Charge transfer with four strictly correlated electrons on 7 sites of a square lattice

A finite lattice model has four electrons, at most one per site. The sites are A (1,0), B (1,1), C (2,1), D (0,2), E (1,2), F (0,3), G (1,3):

    A
    B C
  D E
  F G

The Coulomb pair energy 120/r is rounded to w = 120, 85, 60, 54, 42, 40, 38 at squared distances r² = 1, 2, 4, 5, 8, 9, 10. For 0 ≤ x ≤ 0.5 the mean occupations are ρ = A 0.8 − x, B 0.5 + x, C 1 − x, D 0.2 + x, E 0.6, F 0.2 + x, G 0.7 − x. A plan is a mixture of configurations (lists of occupied sites) with these means, and V(x) is the least mean repulsion of any plan.

The pair energies are
    B   C  D   E   F   G
A 120  85 54  60  38  40
B     120 85 120  54  60
C         54  85  42  54
D            120 120  85
E                 85 120
F                    120

Lower bounds. For a potential u on the sites, let c be the least of repulsion minus summed u over the 35 configurations. Averaging over a plan gives V(x) ≥ c + Σ u_i ρ_i(x), a line of slope u_B + u_D + u_F − u_A − u_C − u_G. Each u below is optimal at the stated x, and a configuration that attains c is in brackets.
1. At x = 0, u = (84, 195, 119, 63, 160, 0, 49) has c = 590 − 558 = 32 (ABCE) and Σuρ = 426.6 + 6x, so V ≥ 458.6 + 6x.
2. At x = 0.5, u = (0, 126, 29, 107, 138, 29, 12) has c = 477 − 293 = 184 (ABEF) and Σuρ = 210.4 + 221x, so V ≥ 394.4 + 221x.
3. Lines 1 and 2 cross at x ≈ 0.30, where u = (84, 195, 113, 63, 154, 0, 43) has c = 590 − 546 = 44 (ABCE) and Σuρ = 412.8 + 18x, so V ≥ 456.8 + 18x.
4. Lines 2 and 3 cross at x ≈ 0.31, where u = (0, 111, 29, 107, 138, 44, 27) has c = 477 − 293 = 184 (ABEF) and Σuρ = 216.4 + 206x, so V ≥ 400.4 + 206x.

Upper bounds. At both ends, and wherever the highest line changes, a plan attains it:
x = 0: 0.3 ACEG + 0.2 ABCG + 0.2 ACEF + 0.2 BCDG + 0.1 ABCE costs 0.3·444 + 0.2·479 + 0.2·395 + 0.2·458 + 0.1·590 = 458.6.
Lines 1 and 3, x = 1.8/12 = 0.15: 0.35 ACEF + 0.35 BCDG + 0.15 ABEG + 0.1 ABCE + 0.05 ABCG costs 0.35·395 + 0.35·458 + 0.15·520 + 0.1·590 + 0.05·479 = 459.5.
Lines 3 and 4, x = 56.4/188 = 0.3: 0.4 BCDG + 0.3 ABEF + 0.1 ACDE + 0.1 ACEF + 0.1 BCEF costs 0.4·458 + 0.3·477 + 0.1·458 + 0.1·395 + 0.1·506 = 462.2.
Lines 4 and 2, x = 6/15 = 0.4: 0.3 ABEF + 0.3 BCDG + 0.1 ACDE + 0.1 BCDF + 0.1 BCEF + 0.1 BDEF costs 0.3·477 + 0.3·458 + 0.1·458 + 0.1·475 + 0.1·506 + 0.1·584 = 482.8.
x = 0.5: 0.3 ABEF + 0.2 BCDF + 0.2 BCDG + 0.2 BDEF + 0.1 BCDE costs 0.3·477 + 0.2·475 + 0.2·458 + 0.2·584 + 0.1·584 = 504.9.
Mixing neighbouring plans attains it in between, so V is exact throughout. Its greatest sag below its end-to-end chord is 24.18, and relative to that the largest gap was 7.4% with 2 lines and 5.7% with 3.

At a kink two potentials are optimal, so their difference stops a combination of counts n from fluctuating:
x | slope | in every optimal plan
0.15 | 6 → 18 | n(CEG) = 2
0.3 | 18 → 206 | 32n(DF) + 17n(EG) = 49
0.4 | 206 → 221 | n(B) − n(FG) = 0
For any bias b between 18 and 206, V(x) − bx is least at x = 0.3.